34 particles with the Coulomb repulsion 1/r in a periodic 3D cell

34 identical classical particles lie in a periodic cell of volume 34, which is a cube. They and their images interact by v(r) = 1/r, in a uniform neutralizing background. Enclose e₀, the least value of the energy per particle e.

Bounds are rounded outwards (lower ones down, upper ones up). Gaps come from the printed bounds.

The edges are 3.24, 3.24, 3.24, and the wave exp(2πik·x) with indices (n₁ n₂ n₃) has k² = q/10.495, where q = n₁² + n₂² + n₃². Take Ewald's split v = s + w with s = erfc(√π r)/r, and let a hat denote the Fourier transform. Then e = b + ½ Σ s(r) + ½ Σ m ŵ(k). The first sum is over a particle's partners and images, averaged over particles, and the second over k ≠ 0, with m = |Σ exp(2πik·x)|²/1156. The constant is b = [−ŝ(0) − w(0)]/2 = −1.5. Both sums are nonnegative, and a particle's own images give 4.30×10⁻¹⁶, so e₀ ≥ −1.5000.

A Bravais lattice fits if its reciprocal basis has integer indices with determinant ±34. The best found are:
basis | q | first three r (partners) | ½ Σ s | ½ Σ m ŵ | e, at most
(1 −1 −3) (3 −2 0) (1 3 −1) | 11, 13, 11 | 1.035 (2), 1.044 (2), 1.103 (2) | 0.03014 | 0.03404 | −1.4358
(3 −1 0) (2 2 −2) (0 3 2) | 10, 12, 13 | 0.972 (2), 1.048 (2), 1.175 (2) | 0.0324 | 0.0361 | −1.4315
(1 0 3) (2 2 −2) (2 −3 1) | 10, 12, 14 | 0.972 (2), 1.022 (2), 1.175 (2) | 0.03312 | 0.03624 | −1.4306
(1 0 3) (1 −3 1) (3 2 −1) | 10, 11, 14 | 0.924 (2), 1.119 (2), 1.127 (2) | 0.03623 | 0.03894 | −1.4248
The best of 304 numerical descents is lower by 0.0046. A particle's nearest partners average 0.18 at 1.02, 0.71 at 1.04–1.05, 9.88 at 1.06–1.22, 0.18 at 1.23, 0.53 at 1.25–1.26 and 0.35 at 1.30–1.31, and its verified energy gives e₀ ≤ −1.4404.

Following Delsarte and Yudin, move a function g(x) = Σ g_k cos(2πk·x)/34 from the first sum to the second. Both stay nonnegative if g lies below s summed over images and g_k ≥ −ŵ(k), and the bound rises by [g₀ − g(0)]/2. Linear programs find g, and Taylor bounds on boxes prove the inequality. Gaps are relative to the 0.0596 between b and the upper bound. Unused waves have g_k = 0, so their ½ Σ m ŵ is dropped, which is listed for the best trial on the same scale. The relaxed (dual) optimum can give an unused wave an impossible m ≤ −0.002, and the first with k² < 5.5 is named.
q up to | waves | lower bound | gap | dropped | violated | seconds
3 | 26 | −1.4972 | 95% | 53% | m(2 0 0) = −0.78 | 0.1
6 | 80 | −1.4799 | 66% | 51% | m(2 2 0) = −0.15 | 0.3
12 | 178 | −1.4755 | 59% | 40% | m(4 1 1) = −0.23 | 0.3
25 | 514 | −1.4476 | 12% | 0.15% | m(4 3 1) = −0.064 | 0.9
38 | 1020 | −1.4471 | 11% | under 0.1% | m(5 4 1) = −0.059 | 2.8
51 | 1550 | −1.4470 | 11% | under 0.1% | m(7 2 0) = −0.010 | 4.1
So −1.4470 ≤ e₀ ≤ −1.4404.

Some waves of the best certificate, with m averaged over those related by symmetry (uncertified; 0 means zero within the solvers' tolerance):
indices | number | q | k | ŵ | ŵ + g_k | m, relaxed | m, trial
(1 0 0) | 6 | 1 | 0.309 | 2.48 | 2.48 | 0 | 2×10⁻⁸
(1 1 0) | 12 | 2 | 0.437 | 0.918 | 0.905 | 0 | 1×10⁻⁵
(1 1 1) | 8 | 3 | 0.535 | 0.454 | 0.433 | 0 | 9×10⁻⁵
(2 0 0) | 6 | 4 | 0.617 | 0.252 | 0.228 | 0 | 7×10⁻⁶
(2 1 0) | 24 | 5 | 0.690 | 0.150 | 0.125 | 0 | 0.0002
(2 1 1) | 24 | 6 | 0.756 | 0.0924 | 0.0685 | 0 | 0.00053
(2 2 0) | 12 | 8 | 0.873 | 0.0381 | 0.0189 | 0 | 0.0021
(2 2 1) | 24 | 9 | 0.926 | 0.0251 | 0.00913 | 0 | 0.0065
(3 0 0) | 6 | 9 | 0.926 | 0.0251 | 0.00866 | 0 | 0.00048
(3 1 0) | 24 | 10 | 0.976 | 0.0167 | 0.0030 | 0 | 0.012
(3 1 1) | 24 | 11 | 1.024 | 0.0113 | 0 | 0.0039 | 0.012
(2 2 2) | 8 | 12 | 1.069 | 0.00767 | 9.4×10⁻⁵ | 0 | 0.0026
(3 2 0) | 24 | 13 | 1.113 | 0.00525 | 0 | 0.25 | 0.22
(3 2 1) | 48 | 14 | 1.155 | 0.00361 | 0 | 0.12 | 0.10
(4 0 0) | 6 | 16 | 1.235 | 0.00174 | 0 | 0.27 | 0.031
(3 2 2) | 24 | 17 | 1.273 | 0.00121 | 0.0011 | 0 | 0.0042
(4 1 0) | 24 | 17 | 1.273 | 0.00121 | 0 | 0.0069 | 0.028
(3 3 0) | 12 | 18 | 1.310 | 0.000848 | 0.00079 | 0 | 0.0066
(4 1 1) | 24 | 18 | 1.310 | 0.000848 | 0.00048 | 0 | 0.0089
Over all waves, and from unrounded values, the trial's ½ Σ (ŵ + g_k) m is 47% of the gap, with 11% from (2 2 1), and its pairs' s − g is the rest.

The infinite bcc crystal has e = −1.4442. That lies within the enclosure, so no frustration is proved.